Five charged spinless bosons on a sphere around a monopole

Five charged spinless bosons move on a continuous sphere of radius R = 0.1 bohr, pierced evenly by two flux quanta (all Landau levels, no Zeeman term). In units of R and ħ²/mR², and with kinetic momenta π, H = Σ½πᵢ² + ΣV over ten pairs, with V = 0.1/r along the chord r. E is the lowest level with L = 6.

Bounds are rounded outwards (lower ones down, upper ones up). Gaps come from the printed numbers.

Shells l = 1, 2, 3, 4, … have energies 0.5, 2.5, 5.5, 9.5, … This symmetry first occurs in the configuration (1)⁴(2), and has 1, 1, 1, 3, 4, 2, 9, … multiplets at kinetic energies 4.5, 6.5, 7.5, 8.5, 9.5, 10.5, 11.5, … So r ≤ 2 gives E ≥ 4.5 + 10 × 0.05 = 5.

In Legendre polynomials 1/r = ΣPₖ and r = 4/3 − (4/5)P₁ − (4/21)P₂ − (4/45)P₃ − … By exchange symmetry and angular momentum J, that state and the first of some other symmetries have these numbers of pairs.
pair | J | ⟨1/r⟩ = ⟨P₀⟩ + ⟨P₁⟩ + … | ⟨r⟩ | L = 6 | L = 0 | L = 5 | L = 3
(1)², symmetric | 0 | 1 − 1/2 + 1/10 = 3/5 | 12/7 | 0 | 7/3 | 0 | 3
(1)², symmetric | 2 | 1 + 1/4 + 1/100 = 63/50 | 198/175 | 6 | 11/3 | 10 | 7
(1)(2), symmetric | 1 | 1 − 1/5 − 1/5 + 3/35 = 24/35 | 32/21 | 0 | 14/5 | 0 | 0
(1)(2), symmetric | 3 | 1 + 7/15 + 3/35 + 1/245 = 1144/735 | 416/441 | 4 | 6/5 | 0 | 0
For L = 6, first order is 4.5 + 0.1 × (7.5600 + 6.2259), so E ≤ 5.879. Bazley's V ≥ Π(ΠV⁻¹Π)⁻¹Π, with Π projecting on this configuration, puts 1/⟨r⟩ for ⟨1/r⟩, giving 4.5 + 0.1 × (5.3030 + 4.2404) ≈ 5.454. The untouched levels start at 6.5, so E ≥ 5.454.

Projecting V + c on all products under a kinetic cut leaves the others above cut − 10c. For example 1/(V + 1.9) ≈ 0.501 − 0.0218P₁ − 0.0195P₂ − 0.0177P₃ − … Against Rayleigh–Ritz there, relative to the Coulomb shift 1.34:
cut | multiplets | c | lower | upper | gap | time
8.5 | 3 | 0.2 | 5.650 | 5.847 | 15% | 20 ms
11.5 | 12 | 0.5 | 5.720 | 5.841 | 9.0% | 50 ms
13.5 | 26 | 0.7 | 5.740 | 5.839 | 7.4% | 0.097 s
16.5 | 68 | 1 | 5.761 | 5.837 | 5.7% | 0.23 s
20.5 | 172 | 1.4 | 5.775 | 5.836 | 4.6% | 0.49 s
25.5 | 429 | 1.9 | 5.786 | 5.836 | 3.7% | 2.0 s
At the last cut c = 0 would give 5.705. Altogether 5.786 ≤ E ≤ 5.836. In the trial state's main configurations, the projected (and trial) state has weight 0.987 (0.985) in (1)⁴(2), 0.009 (0.010) in (1)³(2)² and 0.002 (0.003) in (1)⁴(3), and its pairs average P₁ ≈ 0.289 (0.285), P₂ ≈ 0.019 (0.017) and P₃ ≈ −0.004 (−0.004).

The same method encloses those other symmetries' lowest levels.
symmetry | first in | first order | lowest level | against E
L = 0 | (1)⁴(2) | 4.5 + 0.1 × (1.4000 + 4.6200 + 1.9200 + 1.8678) ≈ 5.481 | [5.440, 5.474] | 0.312 to 0.396 below
L = 5 | (1)⁵ | 2.5 + 0.1 × (12.6000) ≈ 3.760 | [3.678, 3.720] | 2.066 to 2.158 below
L = 3 | (1)⁵ | 2.5 + 0.1 × (1.8000 + 8.8200) ≈ 3.562 | [3.507, 3.543] | 2.243 to 2.329 below